Bottom of the lowest band, from local energies, in a base-centred orthorhombic lattice with space group Cmm2

A particle in the infinite continuum has H = −∇² + V, where

V = −0.3 C₁ + 0.5 C₂ − 0.6 C₃
C₁ = cos z
C₂ = sin z
C₃ = cos x cos y cos z

The coordinates are the phases bᵢ·r of the conventional cell's reciprocal basis, so ∇² = ∂x² + 1.5∂y² + 2∂z², with energies in units of ħ²b₁²/2m. Reciprocal vectors G = (h, j, l) have integer entries with h + j even, and |G|² = h² + 1.5j² + 2l². Bound the least energy E₀, which is measured from V's mean.

Bounds are rounded outwards (lower ones down, upper ones up). Percentages come from the printed numbers.

Term by term V ≥ −(0.3×1 + 0.5×1 + 0.6×1) = −1.4, and subdividing the cell proves V ≥ v = −1.03. To improve on E₀ ≥ −1.03, write H = (∇ + ∇S)†·(∇ + ∇S) + ε, with S real and periodic. Here ε = V + ∇²S − |∇S|² is the local energy of exp(−S). The first term is nonnegative and annihilates exp(−S), so min ε ≤ E₀ ≤ max ε (Barta).

Build S from C₁, C₂ and C₃. Each symmetrized wave C below has −∇²C = tC, so its coefficient in ∇Cᵢ·∇Cⱼ is that in CᵢCⱼ times (tᵢ + tⱼ − t)/2.

wave | t | size at most
C₁ | 2 | 1
C₂ | 2 | 1
C₃ | 4.5 | 1
C₄ = cos x cos y | 2.5 | 1
C₅ = cos 2x | 4 | 1
C₆ = cos 2y | 6 | 1
C₇ = cos 2z | 8 | 1
C₈ = sin 2z | 8 | 1
C₉ = cos 2x cos 2y | 10 | 1
C₁₀ = cos x cos y cos 2z | 10.5 | 1
C₁₁ = cos x cos y sin 2z | 10.5 | 1
C₁₂ = cos 2x cos 2z | 12 | 1
C₁₃ = cos 2y cos 2z | 14 | 1
C₁₄ = cos 2x cos 2y cos 2z | 18 | 1

C₁² = 1/2 + (1/2) C₇, so |∇C₁|² = 1 − C₇
C₁C₂ = (1/2) C₈, so ∇C₁·∇C₂ = −C₈
C₁C₃ = (1/2) C₄ + (1/2) C₁₀, so ∇C₁·∇C₃ = C₄ − C₁₀
C₂² = 1/2 − (1/2) C₇, so |∇C₂|² = 1 + C₇
C₂C₃ = (1/2) C₁₁, so ∇C₂·∇C₃ = −C₁₁
C₃² = 1/8 + (1/8) C₅ + (1/8) C₆ + (1/8) C₇ + (1/8) C₉ + (1/8) C₁₂ + (1/8) C₁₃ + (1/8) C₁₄, so |∇C₃|² = 9/16 + (5/16) C₅ + (3/16) C₆ + (1/16) C₇ − (1/16) C₉ − (3/16) C₁₂ − (5/16) C₁₃ − (9/16) C₁₄

For S = s₁C₁ + s₂C₂ + s₃C₃, ε has mean −s₁² − s₂² − 0.5625 s₃², and its terms include C₁ times −0.3 − 2 s₁, C₂ times 0.5 − 2 s₂ and C₃ times −0.6 − 4.5 s₃.

The coefficients −0.15, 0.25 and −2/15 would make ∇²S cancel V. Tuned for a term-by-term estimate, S = −0.15 C₁ + 0.25 C₂ − 0.13 C₃ gives
ε = −0.09450625 − 0.015 C₃ − 0.039 C₄ − 0.00528125 C₅ − 0.00316875 C₆ − 0.04105625 C₇ − 0.075 C₈ + 0.00105625 C₉ + 0.039 C₁₀ − 0.065 C₁₁ + 0.00316875 C₁₂ + 0.00528125 C₁₃ + 0.00950625 C₁₄.
The waves add up to at most 0.30152 in size, so E₀ ≥ −0.3961.

Tuned for the true minimum, S = −0.097 C₁ + 0.2 C₂ − 0.13 C₃ gives
ε = −0.05891525 − 0.106 C₁ + 0.1 C₂ − 0.015 C₃ − 0.02522 C₄ − 0.00528125 C₅ − 0.00316875 C₆ − 0.03164725 C₇ − 0.0388 C₈ + 0.00105625 C₉ + 0.02522 C₁₀ − 0.052 C₁₁ + 0.00316875 C₁₂ + 0.00528125 C₁₃ + 0.00950625 C₁₄.
At (0, π/2, 0), ε ≈ −0.2114, and subdivision proves −0.2212 ≤ ε ≤ 0.157 everywhere.

Since min ε is concave in S, it can be maximized numerically, and then proved by subdivision. The listed waves join S in order of their terms' sizes in the last ε above. The shortfall is measured from the upper end of −0.09203 ≤ E₀ ≤ −0.09202, which Ritz's method and a Schur complement give in 634 fully symmetric functions (the ground state is positive, so it has that symmetry).

waves in S | rounded coefficients of C₁, C₂, C₃ | E₀ ≥ | relative shortfall | time
C₁, C₂ and C₃ | −0.096, 0.20, −0.13 | −0.2158 | 135% | 36 ms
+ C₈, C₁₁ | −0.14, 0.23, −0.13 | −0.1562 | 70% | 85 ms
+ C₄, C₇, C₁₀ | −0.14, 0.23, −0.13 | −0.1185 | 29% | 0.1 s
+ C₅, C₆, C₉, C₁₂, C₁₃, C₁₄ | −0.15, 0.24, −0.13 | −0.1043 | 13% | 0.8 s
+ 14 more from the previous row's ε | −0.15, 0.24, −0.13 | −0.0945 | 2.7% | 0.8 s

Add one wave to C₁, C₂ and C₃ and optimize again, for six of the eleven others. C₄ with a rounded coefficient of −0.024 gives E₀ ≥ −0.1691 (removing 38% of the shortfall), C₈ with −0.012 gives −0.1633 (42%) and C₁₁ with −0.0078 gives −0.1699 (37%). C₇, C₁₀ and C₁₄ each remove little or nothing.

Second-order perturbation theory gives −0.3²×(1/2)/2 − 0.5²×(1/2)/2 − 0.6²×(1/8)/4.5 ≈ −0.09500, which is provably too low, by about 3.2% of |E₀|.